Beyond T2 with three-electron density matrices: trans-hex-3-ene-1,5-diyne (C₆H₄) with C2–C3 at 1.7 Å, (6e, 6o)

The model geometry is planar C2h, with these bond lengths in Å: C1–C2, C5–C6 1.20; C2–C3, C4–C5 1.40; C3–C4 1.34; C1–H1, C6–H4 1.05; C3–H2, C4–H3 1.08. Angles: C2–C1–H1 180°, C1–C2–C3 180°, C4–C5–C6 180°, C5–C6–H4 180°, C2–C3–C4 123°, H2–C3–C4 121°. Dihedral: C2–C3–C4–C5 180°. From there C2–C3 is set to 1.7 Å, the pieces moving rigidly. H is the Coulomb Hamiltonian of 6 electrons in the 6 natural orbitals of a ¹A′ CASSCF/6-31G solution, with 17 inner orbitals (15 a′, 2 a″) kept full. This finite model is defined by its integrals in double precision, and its lower bounds say nothing about the continuum.

Orbitals (Cs labels; main atomic weights):
1 (a′): σ(C3–C4); C4 2p 38%, C3 2p 31%, C3 2s 17%
2 (a′): σ(C2–C3); C3 2p 36%, C2 2p 35%
3 (a″): π(C3–C4); C3 2p 49%, C4 2p 47%
4 (a″): π*(C3–C4); C3 2p 49%, C4 2p 46%
5 (a′): σ*(C2–C3); C3 2p 30%, C2 2s 22%, C3 2s 22%
6 (a′): σ*(C3–C4); C3 2p 35%, C4 2p 24%, C4 2s 23%

The determinant Φ with occupations |222000⟩ lies at −229.2672 hartree. E is H's lowest singlet eigenvalue, in millihartree (mEh) from there, and −E will be called the correlation energy. How much of the gap that the two-electron conditions leave do the four three-electron conditions close, and which of them matter?

Energy bounds are rounded outwards (lower ones down, upper ones up). The gaps and percentages that follow come from the printed numbers.

⟨H⟩ is linear in the one- and two-electron density matrices (the moments), so its minimum under conditions that every state obeys is a lower bound, here certified in interval arithmetic. The minimizing moments are called the optimum. With annihilators a, occupations n = a†a and their total N, ⟨B†B⟩ ≥ 0 for any linear combination B of monomials aa (D), a†a† (Q) or a†a (G). For aaa (T1) or a†aa (T2), the three-electron terms cancel in ⟨B†B + BB†⟩ ≥ 0. The moments are spin-invariant, and obey the sum rules ⟨X(N − 6)⟩ = ⟨XS_z⟩ = 0 for X = 1 or a†a.

Full CI (95 ¹A′ functions) gives a state Ψ with the leading weights |222000⟩ 0.937, |220200⟩ 0.032, |202020⟩ 0.012, |121101⟩ 0.0079, |022002⟩ 0.0025, |211110⟩ 0.0022. Ψ proves E ≤ −82.3501 and is numerically exact, so a lower bound's gap to that is its own slack. With two-electron moments alone:
conditions | E ≥ | gap | gap over −E | seconds
DQG | −87.70 | 5.3499 | 6.5% | 0.08
DQG+T1 | −83.580 | 1.2299 | 1.5% | 0.1
DQG+T1+T2 | −82.5307 | 0.1806 | 0.22% | 0.6

T1 and T2 each ask only that a sum of two squares be positive. With three-electron moments as further unknowns, each square can be held positive alone: ⟨B†B⟩ ≥ 0 for B of type aaa (D3) and a†a†a† (Q3), which add up to T1, and a†aa (E3) and a†a†a (F3), which add up to T2. The sum rules, now also with X = a†a†aa, tie the 20 electron triples to the 15 pairs. The unknowns grow from 204 to 1,579, and the new conditions are matrices of these sizes, by spatial symmetry.
operators | a′ | a″
D3, Q3, spin 1/2 | 36 | 34
D3, Q3, spin 3/2 | 8 | 12
E3, F3, spin 1/2 | 112 | 104
E3, F3, spin 3/2 | 44 | 46

Each line below adds some of them to DQG+T1+T2. An eigenvalue is the least value of a condition's mean square over B with coefficients of norm 1, and the last column has those below −10⁻⁵ of the conditions left out, at the optimum found. That optimum is uncertified. Its three-electron moments do not enter ⟨H⟩ and need not be unique, so one violated inequality can sometimes be mended at no cost, even where the whole condition cannot.
added | E ≥ | gap over −E | share of the DQG+T1+T2 gap closed | seconds | eigenvalues
D3 and Q3 | −82.5305 | 0.22% | 0.1% | 3.8 | E3 −0.0019, F3 −0.0021
E3 | −82.3655 | 0.019% | 91% | 4.8 | Q3 −0.00012, F3 −0.00019
F3 | −82.3692 | 0.023% | 89% | 4.8 | D3 −0.00014, E3 −0.00024
E3 and F3 | −82.3528 | 0.0033% | 99% | 6.2 | –
all four | −82.3527 | 0.0032% | 99% | 6.6 | –

With D3 and Q3, the optimum violates F3, for example on orbitals 2 [σ(C2–C3)], 3 [π(C3–C4)] and 5 [σ*(C2–C3)]. Take B₁ = a†₃↑a†₅↑a₂↓ and B₂ = a†₂↑a†₃↑a₅↓.
rounded mean of | Ψ | optimum
B₁†B₁ = n₂↓(1−n₃↑)(1−n₅↑) = n₂↓ − n₂↓n₃↑ − n₂↓n₅↑ + n₂↓n₃↑n₅↑ | 0.03721 | 0.03742
B₂†B₂ = (1−n₂↑)(1−n₃↑)n₅↓ | 0.00056 | 0.00037
B₁†B₂ = (1−n₃↑)a†₂↑a†₂↓a₅↓a₅↑ | −0.00438 | −0.00419
In the last column the cross term's size exceeds the Cauchy–Schwarz limit √(0.03742×0.00037) = 0.00372. For B = B₁ + 7B₂, ⟨B†B⟩ = 0.03742 + 49×0.00037 − 14×0.00419 = −0.00311, against 0.00333 in Ψ. T2 lets this pass, because the optimum's ⟨BB†⟩ is about 45, which makes up for it. Imposing this 2×2 block alone gains next to nothing.

The optima can be compared with Ψ. In this selection, n with no arrow counts both spins, and S is an orbital's spin.
rounded mean of | Ψ | all four | DQG+T1+T2 | DQG
n₁ | 1.982 | 1.982 | 1.982 | 1.980
n₂ | 1.968 | 1.968 | 1.968 | 1.965
n₃ | 1.921 | 1.921 | 1.921 | 1.913
n₄ | 0.079 | 0.079 | 0.079 | 0.087
n₅ | 0.032 | 0.032 | 0.032 | 0.036
n₆ | 0.018 | 0.018 | 0.018 | 0.019
a†₄↑a†₄↓a₃↓a₃↑ | −0.178 | −0.178 | −0.177 | −0.185
a†₅↑a†₅↓a₂↓a₂↑ | −0.112 | −0.112 | −0.113 | −0.121
a†₆↑a†₆↓a₁↓a₁↑ | −0.052 | −0.052 | −0.053 | −0.059
S₃·S₄ | −0.006 | −0.006 | −0.006 | −0.005
S₁·S₆ | −0.005 | −0.005 | −0.005 | −0.005

So −82.3527 ≤ E ≤ −82.3501. The three-electron conditions divide the gap by about 0.1806/0.0026 = 69, for 11 times the run time.